Is the CCSD density matrix that of any state? Isocyanoborane (H₂BNC) with B–N at 2.1 Å, (10e, 10o)

The model geometry is planar C2v, with these bond lengths in Å: B–N 1.43; C–N 1.18; each B–H 1.20. Angles: B–N–C 180°, H1–B–N 118°. From there B–N is set to 2.1 Å, the pieces moving rigidly. H is the Coulomb Hamiltonian of 10 electrons in the 10 natural orbitals of a ¹A₁ CASSCF/cc-pVDZ solution, with 5 inner orbitals (4 a₁, 1 b₂) kept full. This finite model is defined by its integrals in double precision, and its lower bounds say nothing about the continuum.

Orbitals (C2v labels; main atomic weights; outer means beyond the valence shells):
1 (a₁): σ(C–N); C 2s 40%, N 2s 37%
2 (a₁): on C; C 2p 52%, C 2s 38%
3 (a₁): σ(B–N); N 2p 48%, N 2s 26%
4 (b₁): π(C–N); N 2p 66%, C 2p 32%
5 (b₂): in-plane π(C–N); N 2p 65%, C 2p 35%
6 (b₁): π*(C–N); C 2p 65%, N 2p 33%
7 (b₂): in-plane π*(C–N); C 2p 62%, N 2p 34%
8 (a₁): σ*(B–N); B 2p 47%, B 2s 15%, N 2s 12%, non-valence 10%
9 (a₁): σ*(C–N); C 2p 36%, N 2p 22%, C 2s 20%
10 (b₁): outer N p

The determinant Φ with occupations |2222200000⟩ lies at −118.0459 hartree. E is H's lowest singlet eigenvalue, in millihartree (mEh) from there, and −E will be called the correlation energy. Which positivity conditions do the CCSD moments break, and does that take the CCSD energy below E?

Energy bounds are rounded outwards (lower ones down, upper ones up), and the Hartree–Fock, MP2, CCSD and CCSD(T) energies towards E. The bounds' gaps, and the percentages that follow, come from the printed numbers.

⟨H⟩ is linear in the one- and two-electron density matrices (the moments), so its minimum under conditions that every state obeys is a lower bound, here certified in interval arithmetic. The minimizing moments are called the optimum. With annihilators a, occupations n = a†a and their total N, ⟨B†B⟩ ≥ 0 for any linear combination B of monomials aa (D), a†a† (Q) or a†a (G). For aaa (T1) or a†aa (T2), the three-electron terms cancel in ⟨B†B + BB†⟩ ≥ 0. The moments are spin-invariant, and obey the sum rules ⟨X(N − 10)⟩ = ⟨XS_z⟩ = 0 for X = 1 or a†a.

Full CI (5,072 ¹A₁ functions) gives a state Ψ with the leading weights |2222200000⟩ 0.907, |2221111000⟩ 0.015, |2202200200⟩ 0.013, |2222002000⟩ 0.011, |2220220000⟩ 0.0097, |2022220000⟩ 0.0047. Ψ proves E ≤ −169.844 and is numerically exact, so a lower bound's gap to that is its own slack. MP2, CCSD (iterated from the CISD amplitudes) and CCSD(T) are floating-point values for the same H, on the restricted Hartree–Fock solution that Φ relaxes to. Its HOMO–LUMO gap is 0.73 hartree. In mEh from Φ, it lies at −1.957, MP2 at −158.340, CCSD at −165.644 and CCSD(T) at −168.377.

The CCSD moments are symmetrized matrix elements between its left (Λ) and right states. They obey the sum rules and give its energy, but since the two states differ, squares need not be positive. Like the optima, they are uncertified. In this selection, n with no arrow counts both spins, and S is an orbital's spin.
rounded mean of | Ψ | CCSD | DQG+T1+T2 | DQG
n₁ | 1.987 | 1.988 | 1.987 | 1.982
n₂ | 1.969 | 1.972 | 1.968 | 1.952
n₃ | 1.955 | 1.958 | 1.954 | 1.945
n₄ | 1.946 | 1.952 | 1.945 | 1.934
n₅ | 1.946 | 1.950 | 1.945 | 1.931
n₆ | 0.066 | 0.059 | 0.068 | 0.083
n₇ | 0.059 | 0.054 | 0.060 | 0.071
n₈ | 0.046 | 0.044 | 0.047 | 0.064
n₉ | 0.018 | 0.017 | 0.018 | 0.022
n₁₀ | 0.008 | 0.007 | 0.008 | 0.014
a†₈↑a†₈↓a₃↓a₃↑ | −0.115 | −0.114 | −0.116 | −0.129
a†₇↑a†₇↓a₅↓a₅↑ | −0.109 | −0.108 | −0.110 | −0.109
a†₆↑a†₆↓a₄↓a₄↑ | −0.101 | −0.096 | −0.102 | −0.105
S₅·S₇ | −0.015 | −0.014 | −0.014 | −0.014
S₄·S₆ | −0.015 | −0.013 | −0.015 | −0.016

An eigenvalue is the least value of a condition's mean square over B with coefficients of norm 1. For the CCSD moments:
condition | eigenvalue | its operator B
D | −0.00018 | 0.87 a₇↓a₇↑ − 0.46 a₆↓a₆↑ + …
Q | −0.00023 | 0.94 a†₅↑a†₅↓ − 0.28 a†₄↑a†₄↓ − 0.17 a†₃↑a†₃↓ + 0.10 a†₇↑a†₇↓ + …
G | −0.00020 | 0.81 a†₅↑a₇↓ + 0.56 a†₄↑a₆↓ + 0.14 a†₃↑a₈↓ + …
T1 | above −10⁻⁵ | –
T2 | −0.00005 | 0.53 a†₆↑a₁₀↑a₄↑ − 0.53 a†₆↓a₁₀↓a₄↑ − 0.53 a†₆↓a₁₀↑a₄↓ + 0.15 n₁₀↑a₄↑ − 0.15 n₁₀↓a₄↑ + …

CCSD violates D, for example on orbitals 4 [π(C–N)], 5 [in-plane π(C–N)], 6 [π*(C–N)] and 7 [in-plane π*(C–N)]. Take B₁ = a₅↑a₄↑ and B₂ = a₇↑a₆↑.
rounded mean of | Ψ | CCSD
B₁†B₁ = n₄↑n₅↑ | 0.94950 | 0.95282
B₂†B₂ = n₆↑n₇↑ | 0.00358 | 0.00178
B₁†B₂ = a†₄↑a†₅↑a₇↑a₆↑ | 0.04609 | 0.04211
In the last column the cross term's size exceeds the Cauchy–Schwarz limit √(0.95282×0.00178) = 0.04118. For B = B₁ − 21B₂, ⟨B†B⟩ = 0.95282 + 441×0.00178 − 42×0.04211 = −0.03082, against 0.59250 in Ψ.

CCSD violates Q, for example on orbitals 4 [π(C–N)], 5 [in-plane π(C–N)], 6 [π*(C–N)] and 7 [in-plane π*(C–N)]. Take B₁ = a†₆↑a†₇↑ and B₂ = a†₄↑a†₅↑.
rounded mean of | Ψ | CCSD
B₁†B₁ = (1−n₆↑)(1−n₇↑) = 1 − n₆↑ − n₇↑ + n₆↑n₇↑ | 0.94125 | 0.94546
B₂†B₂ = (1−n₄↑)(1−n₅↑) = 1 − n₄↑ − n₅↑ + n₄↑n₅↑ | 0.00340 | 0.00181
B₁†B₂ = a₇↑a₆↑a†₄↑a†₅↑ = a†₄↑a†₅↑a₇↑a₆↑ | 0.04609 | 0.04211
In the last column the cross term's size exceeds the Cauchy–Schwarz limit √(0.94546×0.00181) = 0.04137. For B = B₁ − 21B₂, ⟨B†B⟩ = 0.94546 + 441×0.00181 − 42×0.04211 = −0.02495, against 0.50487 in Ψ.

CCSD violates G, for example on orbitals 4 [π(C–N)], 5 [in-plane π(C–N)], 6 [π*(C–N)] and 7 [in-plane π*(C–N)]. Take B₁ = a†₇↑a₄↓, B₂ = a†₆↑a₅↓ and B₃ = a†₅↑a₆↓.
rounded mean of | Ψ | CCSD
B₁†B₁ = n₄↓(1−n₇↑) = n₄↓ − n₄↓n₇↑ | 0.95032 | 0.95400
B₂†B₂ = n₅↓(1−n₆↑) = n₅↓ − n₅↓n₆↑ | 0.94635 | 0.95011
B₃†B₃ = (1−n₅↑)n₆↓ = n₆↓ − n₅↑n₆↓ | 0.00640 | 0.00466
B₁†B₂ = a†₄↓a₇↑a†₆↑a₅↓ = −a†₄↓a†₆↑a₇↑a₅↓ | −0.00129 | −0.00146
B₁†B₃ = a†₄↓a₇↑a†₅↑a₆↓ = −a†₄↓a†₅↑a₇↑a₆↓ | −0.07071 | −0.06684
B₂†B₃ = a†₅↓a₆↑a†₅↑a₆↓ = −a†₅↑a†₅↓a₆↓a₆↑ | 0.00953 | 0.01022
For B = 4B₁ − B₂ + 56B₃, the last column gives ⟨B†B⟩ = 16×0.95400 + 0.95011 + 3136×0.00466 + 8×0.00146 − 448×0.06684 − 112×0.01022 = −0.24941, against 3.48675 in Ψ.

The lower bounds L are:
conditions | L | gap over −E | seconds
DQ | −1905.901 | 1022% | 0.4
DQG | −201.569 | 19% | 0.6
DQG+T1 | −183.961 | 8.3% | 1.5
DQG+T1+T2 | −171.067 | 0.72% | 9.7
Each comes with an identity ⟨H⟩ − L = a sum of squares, which holds for any moments that obey the sum rules. Split by condition, the certificates found give, in mEh:
certificate | moments | D | Q | G | T1 | T2 | rounding | ⟨H⟩ − L
DQ | Ψ | 523.314 | 1212.742 | – | – | – | 0.001 | 1736.057
DQ | CCSD | 524.354 | 1215.903 | – | – | – | 0.000 | 1740.257
DQG | Ψ | 3.718 | 5.460 | 22.545 | – | – | 0.002 | 31.725
DQG | CCSD | 3.611 | 5.596 | 26.718 | – | – | 0.000 | 35.925
DQG+T1 | Ψ | 0.470 | 0.397 | 5.388 | 7.861 | – | 0.001 | 14.117
DQG+T1 | CCSD | 0.464 | 0.452 | 9.975 | 7.427 | – | −0.001 | 18.317
DQG+T1+T2 | Ψ | 0.015 | 0.035 | 0.343 | 0.000 | 0.829 | 0.001 | 1.223
DQG+T1+T2 | CCSD | 0.015 | 0.064 | 2.011 | 0.000 | 3.334 | −0.001 | 5.423

CCSD is at least 4.200 mEh above E (about 2.5% of −E), although no state has its moments. CCSD(T) is at least 1.467 mEh above E (about 0.86% of −E). MP2 is at least 11.504 mEh above E (about 6.8% of −E).